The saturation field of the spin-(3/2, 1) Heisenberg chain with three-site exchange

Each cell n ∈ ℤ has spins aₙ and bₙ of lengths 3/2 and 1 (ħ = 1), and

H = H₀ − h Sᶻ_total, with H₀ = Σₙ [aₙ·bₙ + bₙ·aₙ₊₁ − 0.1 ({aₙ·bₙ, bₙ·aₙ₊₁} + {bₙ·aₙ₊₁, aₙ₊₁·bₙ₊₁})],

where braces are an anticommutator. Bracket h_sat, the least h at which the polarized state is a ground state.

Bounds and percentage ranges are rounded outwards (lower ends down, upper ends up). Excesses come from the printed numbers.

The polarized state has ⟨H₀⟩ = 2 × 3/2 − 2 × 0.1 × 9/2 = 2.1 per cell. A magnon (one spin lowered by a step) of momentum k costs an eigenvalue of h + T, where the Hermitian matrix T has

T_aa = −1 − 0.3 cos k, T_bb = −1.65 − 0.3 cos k, T_ab = 0.325√6 (1 + e^(−ik)).

With u = cos k, det(h + T) = h² − 0.6uh − 2.65h + 0.09u² − 0.4725u + 0.3825. This is h(h − 3.25) at k = 0 and (h − 0.7)(h − 1.35) at k = π. Over all k, the largest root in h occurs at k = 0. Below it a magnon lowers the energy, so h_sat ≥ h₁ = 3.25, where det(h + T) = 0.09(u − 1)(u − 311/12).

N magnons that change H₀ by E prove h_sat ≥ −E/N. A site named twice is lowered twice. On Bloch sums of the magnon pairs a₁b₁, b₁b₁, b₁a₂ and b₁b₂ with momentum 0, H₀ changes by [[−2.35, 0.475√6, −0.65, 0.425√6], [0.475√6, −4.2, 0.475√6, −0.3], [−0.65, 0.475√6, −2.35, 0.425√6], [0.425√6, −0.3, 0.425√6, −3.75]], with lowest level at most −5.9604, so h_sat ≥ 2.9802, not yet above h₁. Each row below limits the span from the first magnon to the last, in sites ordered a₁, b₁, a₂, …, which cramps the larger N.

N | greatest span | states | momentum | mean span | h_sat ≥ | above h₁?
2 | 48 | 98 | 0 | 1.6 | 3.4939 | yes
3 | 24 | 649 | 0 | 3.2 | 3.5774 | yes
4 | 12 | 884 | 0 | 4.7 | 3.6248 | yes
5 | 8 | 856 | 0 | 5.4 | 3.6318 | yes
6 | 6 | 605 | 0 | 5.1 | 3.4703 | yes

The five magnons favour b₁b₁b₂b₂b₃ (2.5%), b₁b₂b₂b₃b₃ (2.5%) and b₁b₁b₂b₃b₃ (2.2%), with the rest spread over other configurations. A matrix-product state of bond dimension 16 has ⟨H₀⟩ ≤ −3.13287 and ⟨Sᶻ⟩ ≥ 1.11978 per cell, which gives h_sat ≥ (2.1 + 3.13287)/(2.5 − 1.11978) ≥ 3.7913.

From above, H is the sum of the translates of

K = (1/2) (a₁·b₁ + a₂·b₂) + b₁·a₂ − (1/10) ({a₁·b₁, b₁·a₂} + {b₁·a₂, a₂·b₂}) − h[(1/2) (aᶻ₁ + aᶻ₂ + bᶻ₁ + bᶻ₂)],

whose polarized state lies below all its states with 1, 2, 3 and 4 magnons beyond h ≈ 4.163, 4.9184, 4.585 and 3.872 respectively (no larger number needs more than the highest of these), so h_sat ≤ 4.919. Longer runs of sites, and added terms that cancel between translates, give these upper bounds:

best cluster tried of each length | equal shares | best terms added | excess over 3.7913 | time
a₁…b₂ | 4.919 | 3.909 | 3.1% | 0.2 s
b₁…b₃ | 4.350 | 3.844 | 1.4% | 0.5 s
a₁…b₃ | 4.404 | 3.831 | 1.0% | 8 s

So 3.7913 ≤ h_sat ≤ 3.831, which exceeds h₁ by 16.6 to 17.9%. The lower bound comes from the matrix-product state, and the upper from the row a₁…b₃, by separate certificates that are not printed.

With coupling g on {aₙ·bₙ, bₙ·aₙ₊₁} + {bₙ·aₙ₊₁, aₙ₊₁·bₙ₊₁}, and 2, 3 and 4 magnons kept within spans of only 32, 16 and 10 sites, which can understate or hide their binding:

g | h₁ | reached at | from 2 to 4 magnons | best upper bound on b₁…b₃
−0.05 | 4.125 | k = 0 | no clear gain | 4.1311
−0.15 | 2.375 | k = 0 | 3.3512 (N = 4) | 3.8313
−0.2 | 1.5 | k = 0 | 3.1438 (N = 4) | 3.9062